Electron capture from hydrogen (n = 1) into Na¹⁰⁺ (n = 7)

An electron in ℝ³ has H = −½Δ − 11/r_A − 1/r_B in atomic units, with A and B fixed R apart. In ξ = (r_A+r_B)/R and η = (r_B−r_A)/R, the level 7iσ of NaH¹¹⁺ has axial angular momentum m = 0, no node in ξ and 6 nodes in η, and 8kσ has one more in η (the names are those of the united atom). How close do their energies E come for 10 ≤ R ≤ 15?

Bounds are rounded outwards (lower ones down, upper ones up). Percentages and the tables' bounds on the gap come from the printed numbers.

A's n = 7 parabolic state with n₁ = 0, n₂ = 6 has E ≈ −121/98 − 1/R − 63/(11R²) − 4116/(121R³), and B's n = 1 state with n₂ = 0 has E ≈ −1/2 − 11/R. To order 1/R these uncertified curves meet at 10/(36/49) = 13.6, and with all their terms at 12.7. Their combinations have 6 + 0 = 6 or 7 nodes in η.

With E = −2p²/R², 2r_Ar_B(H−E) is the sum of X = −∂(ξ²−1)∂ + p²(ξ²−1) − 12Rξ on ξ > 1 and Y = −∂(1−η²)∂ + p²(1−η²) − 10Rη on |η| < 1. Both levels use X's lowest eigenvalue α, with Y's seventh or eighth β. Those never coincide, so 7iσ and 8kσ can't cross. As α + β grows with p and vanishes at a level, the level is above a trial energy exactly when α + β > 0 there. On Laguerre and Legendre series, X and Y are diagonal plus a sum of squares. Dropping the squares beyond a cut gives exact floors under α and β, and zeroing the coefficients beyond it gives ceilings.
At R = 12.9 and p = 10.7, 7iσ has α ≤ −140.8 and β ≤ 140.2, so α + β ≤ −0.6, and 8kσ has α ≥ −140.9 and β ≥ 141.6, so α + β ≥ 0.7. In Y, 114.5(1−η²) − 129.0η crests at η = −0.56 with the value 150.8, 10.7 above 7iσ's β ≈ 140.1, so the electron has to tunnel from B to A.

At 12.9, cuts at N Laguerre and L Legendre terms give:
N | L | 7iσ | 8kσ | apart by at least | time
2 | 13 | [−3.83, −1.36] | [−2.41, −1.18] | overlap | 20 ms
2 | 15 | [−1.87, −1.36] | [−1.46, −1.29] | overlap | 20 ms
2 | 17 | [−1.47, −1.37] | [−1.45, −1.34] | overlap | 20 ms
3 | 19 | [−1.3938, −1.3872] | [−1.3558, −1.3520] | 0.0314 | 20 ms
3 | 21 | [−1.3889, −1.3882] | [−1.3535, −1.3526] | 0.0347 | 20 ms
4 | 24 | [−1.3884, −1.3883] | [−1.3527, −1.3526] | 0.0356 | 20 ms

From 10 to 15 the two trade places. The last column has each one's probability (uncertified) of being on B's side of the crest in Y's potential.
R | 7iσ | 8kσ | gap ≤ | on B
10 | [−1.63, −1.62] | [−1.42, −1.41] | 0.22 | 0.79, 0.20
11 | [−1.53, −1.52] | [−1.41, −1.40] | 0.13 | 0.78, 0.20
12.3 | [−1.423, −1.422] | [−1.374, −1.373] | 0.050 | 0.60, 0.37
12.9 | [−1.38832, −1.38831] | [−1.35268, −1.35267] | 0.0357 | 0.27, 0.70
13.5 | [−1.370, −1.369] | [−1.322, −1.321] | 0.049 | 0.05, 0.92
15 | [−1.35, −1.34] | [−1.24, −1.23] | 0.12 | <0.01, 0.98

A table says nothing between its rows, but the product RE falls as R grows, by the virial theorem. So on a stretch [x, y] the gap is at least (y × 8kσ's floor at y − x × 7iσ's ceiling at x)/y. For instance,
on [14.12, 15], (14.12×1.357 − 15×1.24)/15 ≥ 0.0373;
on [13.61, 14.12], (13.61×1.367 − 14.12×1.287)/14.12 ≥ 0.0306;
on [13.29, 13.61], (13.29×1.374 − 13.61×1.316)/13.61 ≥ 0.0256;
on [13.06, 13.29], (13.06×1.382 − 13.29×1.334)/13.29 ≥ 0.0240;
on [12.87, 13.06], (12.87×1.389 − 13.06×1.346)/13.06 ≥ 0.0227;
on [12.68, 12.87], (12.68×1.398 − 12.87×1.355)/12.87 ≥ 0.0223;
on [10.2, 11.45], (10.2×1.605 − 11.45×1.394)/11.45 ≥ 0.0357;
on [10, 10.2], (10×1.62 − 10.2×1.42)/10.2 ≥ 0.168.
11 stretches prove a gap of at least 0.0200, 26 stretches (0.6 s) prove 0.0330, and 53 stretches (1.2 s) prove 0.0350. So the least gap is in [0.0350, 0.0357], which fixes it to 2.0%; its top end is 7.1% of hydrogen's n = 1 binding energy.

The slopes of the two series differ by 10/R² − 11.5/R³ − 102/R⁴ = 0.0511 at R = 12.9. With that, Landau–Zener theory (no bound) gives even odds of capture in one passage at the radial speed π(0.0357)²/(2 ln 2 × 0.0511) = 0.057.